The saturation field of the Hubbard model on the zigzag ladder

Spin-½ electrons move on an infinite one-dimensional lattice. The bonds are of two types:
  α (first neighbours): j–(j+1), with t = 1
  β (second neighbours): j–(j+2), with t = 0.5
Each site has four bonds.

  H = −Σ_bonds t T_ij + Σ_sites U d_i,

with T_ij = Σ_σ (c†_iσ c_jσ + h.c.), n_i = n_i↑ + n_i↓ and d_i = n_i↑ n_i↓. Here U = 6. There is n = 1 electron per site. A field adds −ω times the total Sᶻ. What is the least ω = ω_c at which the state with all spins up is a ground state?

Bounds are rounded outwards (lower ones down, upper ones up), and Lanczos's values of Δ up; a tiny safety margin can shift even round values. Percentages come from the printed bounds.

A lower bound on ω_c. The polarized state cannot hop, and is an eigenstate of H with energy 0 per site. If one flipped spin changes H by Δ, a dilute gas of them wins for ω < −Δ. Apply S⁻_i, summed over the cells R with phase exp(ikR) at k = π. Lanczos's recursion from this state has the diagonal elements 0, 6, 6, 6, 6 and squared couplings 8, 4, 4, 4. Two vectors give Δ = 3 − √(9 + 8) ≤ −1.1231, and further ones −1.2033, −1.2103 and −1.2110.
A larger basis has every configuration, up to translation, that H reaches in a few steps from a flip within one site. With 49 of them, the lowest Δ is about 0.000 at k = 0, −0.174 at π/6, −0.593 at π/3, −1.011 at π/2, −1.226 at 2π/3, −1.250 at 3π/4, −1.240 at 5π/6 and −1.211 at π. At k = 3π/4, the best of 13 values scanned, the proved bounds are:
steps | configurations | ω_c is at least
1 | 5 | 1.1971
2 | 9 | 1.2480
3 | 13 | 1.2501
4 | 17 | 1.2502
Going on to 49 configurations adds nothing at this precision.
The flip can also fall apart. A hole at k = 2π/3 changes H by at most −1.4999, and a distant down electron at k = 0 by at most 3.0000, which together prove nothing.

An upper bound. Spread the terms of one cell of H − ωSᶻ − μ Σ n_i over equivalent places in a cluster operator h, or in several (I, II, …). The whole is then a positive sum of symmetric copies of these, so if all spins up is lowest in each, it is an exact ground state. The table has the least ω for which this was proved, with each type of term's total shared equally and with the shares optimized. In equal sharing, each of several clusters counts once for every symmetric copy that it has per cell.
row | sites | bonds | equal weights | optimized | excess over 1.2502 | seconds
(a) | 0 1; 0 2 | 1α; 1β | 5.545 | 3.709 | 197% | <0.1
(b) | 0 1 2 | 2α 1β | 1.913 | 1.913 | 53% | <0.1
(c) | 0 1 2 3 | 3α 2β | 1.863 | 1.590 | 27% | 0.1
(d) | 0 1 2 3 4 | 4α 3β | 1.816 | 1.417 | 13% | 0.3
(e) | 0 1 2 3 4 5 | 5α 4β | 1.751 | 1.337 | 6.9% | 0.9
(f) | 0 1 2 3 4 5 6 | 6α 5β | 1.683 | 1.298 | 3.8% | 3

Row (a), with sites numbered from 1 as listed, has bonds α 12 in I and β 12 in II. At ω = 3.71 and μ = 2.5, take
  h on I = −T_12 + 4(d_1 + d_2)/2 − 1.25(n_1 + n_2)/2 − 2.473(Sᶻ_1 + Sᶻ_2)/2.
  h on II = −0.5 T_12 + 2(d_1 + d_2)/2 − 1.25(n_1 + n_2)/2 − 1.237(Sᶻ_1 + Sᶻ_2)/2.
All spins up has −2.4865 and −1.8685. With Sᶻ lower by ½, 1, 3/2, … the lowest levels exceed that by about 0.24, 0.0004, 1.48, 2.47 on I; 0.18, 0.0005, 0.80, 1.24 on II. So ω_c ≤ 3.71. The table's 3.709 has a separate certificate, not shown, with less rounded coefficients.

Row (b) has bonds α 12 23, β 13. At ω = 1.92 and μ = 3.333, take
  h = −(T_12 + T_23)/2 − 0.5 T_13 + 4(d_1 + d_3)/2 + 2 d_2 − 2.222(n_1 + n_3)/2 − 1.111 n_2 − 1.28(Sᶻ_1 + Sᶻ_3)/2 − 0.64 Sᶻ_2.
All spins up has −4.293. The levels exceed that by about 0.21, 0.003, 0.51, 0.64, 1.49, 1.92. So ω_c ≤ 1.92. The table's 1.913 has a separate certificate.

Row (d) has bonds α 12 23 34 45, β 13 24 35. At ω = 1.42 and μ = 2.912, take
  h = −0.281(T_12 + T_45)/2 − 0.719(T_23 + T_34)/2 − 0.302(T_13 + T_35)/2 − 0.198 T_24 + 0.357(d_1 + d_5)/2 + 2.961(d_2 + d_4)/2 + 2.682 d_3 − 0.28(n_1 + n_5)/2 − 1.411(n_2 + n_4)/2 − 1.221 n_3 − 0.258(Sᶻ_1 + Sᶻ_5)/2 − 0.672(Sᶻ_2 + Sᶻ_4)/2 − 0.49 Sᶻ_3.
All spins up has −3.622. The levels exceed that by about 0.005, 0.0006, 0.05, 0.05, 0.21, 0.22, 0.52, 0.57, 1.24, 1.42. So ω_c ≤ 1.42. The table's 1.417 has a separate certificate.

Row (e) has bonds α 12 23 34 45 56, β 13 24 35 46. At ω = 1.34 and μ = 2.685, take
  h = −0.164(T_12 + T_56)/2 − 0.498(T_23 + T_45)/2 − 0.338 T_34 − 0.181(T_13 + T_46)/2 − 0.319(T_24 + T_35)/2 + 0.115(d_1 + d_6)/2 + 1.819(d_2 + d_5)/2 + 4.066(d_3 + d_4)/2 − 0.082(n_1 + n_6)/2 − 0.82(n_2 + n_5)/2 − 1.783(n_3 + n_4)/2 − 0.139(Sᶻ_1 + Sᶻ_6)/2 − 0.439(Sᶻ_2 + Sᶻ_5)/2 − 0.762(Sᶻ_3 + Sᶻ_4)/2.
All spins up has −3.355. The levels exceed that by about 0.01, 0.0004, 0.02, 0.02, 0.08, 0.10, 0.21, 0.25, 0.58, 0.62, 1.24, 1.34. So ω_c ≤ 1.34. The table's 1.337 has a separate certificate.

Row (f) is best, and equal weights reach only 1.683. Result: 1.2502 ≤ ω_c ≤ 1.298. So no larger complex can lie more than 0.0478 per flip below the best of the trial states. The upper bound comes from row (f), by a separate certificate that is not shown.